Zero-point isotope shift between ⁹Be³²S⁺ and ⁹Be³⁴S⁺

The ²Π state of ⁹Be³²S⁺, not rotating and with electron spin ignored, is modelled in cm⁻¹ on the whole line by

H = −6.13837 d²/dx² + V, V = 28740y² + 1400y³ + 300y⁴ − 700y⁵, y = 1 − e⁻ˣ < 1.

Here x = 1.6(r − 1.861) for a bond length r in Å, and the reduced mass 7.03046 u gives the kinetic coefficient K = 6.13837. V was fitted to CCSD(T)/def2-TZVPP energies from 1.59 to 2.29 Å (rms error 2 cm⁻¹ about its unrounded minimum) and made to keep a single well outside that range; the rounded numbers define H.

For ⁹Be³⁴S⁺ (reduced mass 7.12248 u) V is the same and K = 6.05906. With E(K) the lowest eigenvalue, bound Δ = E(6.13837) − E(6.05906), and the rms spread of r in ⁹Be³²S⁺. All claims are about this model, not about experiment.

Bounds, including derived ones and any figure marked "at least", are rounded outwards (lower ones down, upper ones up). Percentages of Δ come from the printed bounds, and ⟨V⟩ is the printed upper bound less the kinetic energy.

Sturm's theorem gives V ≥ 28177(y + 0.00037)² − 0.19, a Morse curve, so at each K used below

E(K) ≥ 1.00037√(28177K) − K/4 − 0.19.

This is 414.31 for ⁹Be³²S⁺ and 411.63 for ⁹Be³⁴S⁺. The state exp(−px − be⁻ˣ) has kinetic energy Kp/2. For ⁹Be³²S⁺, p = 67.94 and b = 68.4 give 208.52043 and ⟨V⟩ ≈ 210.08116, so E ≤ 418.60159, with energy variance 4.248. For ⁹Be³⁴S⁺, p = 68.44 and b = 68.9 give 207.34103 and ⟨V⟩ ≈ 208.55666, so E ≤ 415.89769, with energy variance 4.337. From V ≥ 28200(y + 0.001)² − 2, the next levels are at least 1233.6 and 1225.6. Temple's inequality subtracts 4.248/815.00 and 4.337/809.70, leaving the lower bounds 418.59636 and 415.89232.

Subtracting gives −1.6 ≤ Δ ≤ 7.0 with the Morse bound, which does not even fix the sign. But H is linear in K, so E(K) is concave, and the slope Δ/0.07931 lies between those of chords reaching a distance h further out on either side, to fictitious masses. Errors in E are then multiplied by 0.07931/h, while curvature costs more as h grows. With h = 3, the Morse formula gives E(9.13837) ≥ 505.14 and E(3.05906) ≥ 292.74, so

(505.14 − 418.60159)/3 ≤ Δ/0.07931 ≤ (415.89769 − 292.74)/3, or 2.28 ≤ Δ ≤ 3.26.

The table repeats this with three grades of bound on E, each also calculated at the fictitious masses. The last multiplies the trial state by a sextic in y (5 ms per mass), which gives [418.5997930, 418.5997931] and [415.8959037, 415.8959038] for the two real ones.

Δ from | Morse | Temple | Temple, 7 functions
subtraction | [−1.6, 7.0] | [2.698, 2.710] | [2.7038892, 2.7038894]
h = 3 | [2.28, 3.26] | [2.42, 3.18] | [2.42, 3.18]
h = 0.9 | [2.19, 3.17] | [2.60, 2.83] | [2.60, 2.83]
h = 0.2 | [0.9, 4.5] | [2.671, 2.738] | [2.673, 2.736]
h = 0.06 | [−4, 9] | [2.681, 2.727] | [2.688, 2.720]
h = 0.01 | [−32, 37] | [2.65, 2.76] | [2.693, 2.714]

With the Morse bound, chords at h = 3 narrow the width from 318% of Δ to 36%. With Temple's, subtraction (0.44% of Δ) beats the best chords (1.7%, at h = 0.06). With 7 functions, subtraction (7.4×10⁻⁶% of Δ) beats the best chords (0.78%, at h = 0.01). The table's best ends give 2.7038892 ≤ Δ ≤ 2.7038894 cm⁻¹. The harmonic rule √28740·(√6.13837 − √6.05906) = 2.72223 is too high by at least 0.018; less the Morse term 0.07931/4 it is 2.70240, too low by at least 0.0014.

The slope dE/dK is ⟨−d²/dx²⟩. Chords to K = 6.13837 ± 0.006, with 11 functions, put it between 33.973 and 33.9899, so Heisenberg's inequality gives Var x ≥ 1/(4·33.9899). In the other direction, the sum rule Σₙ(Eₙ − E₀)|x₀ₙ|² = 6.13837 gives Var x ≤ 6.13837/(E₁ − E₀). From V ≥ 28300(y + 0.002)² − 6, E₂ ≥ 2043, and Lehmann's method with 10 functions proves E₁ − E₀ ≥ 828.78. Dividing by the scale 1.6 Å⁻¹, the rms spread of r in ⁹Be³²S⁺ lies in [5.360, 5.379] pm. A grid solution has 5.370 pm, with 0.67% of the sum rule beyond n = 1 (both uncertified). The harmonic value 5.3426 pm is too low by at least 0.017 pm.

Gaps and ratios use the printed bounds unless stated. Intermediate decimals and uncertified values are each rounded from full precision.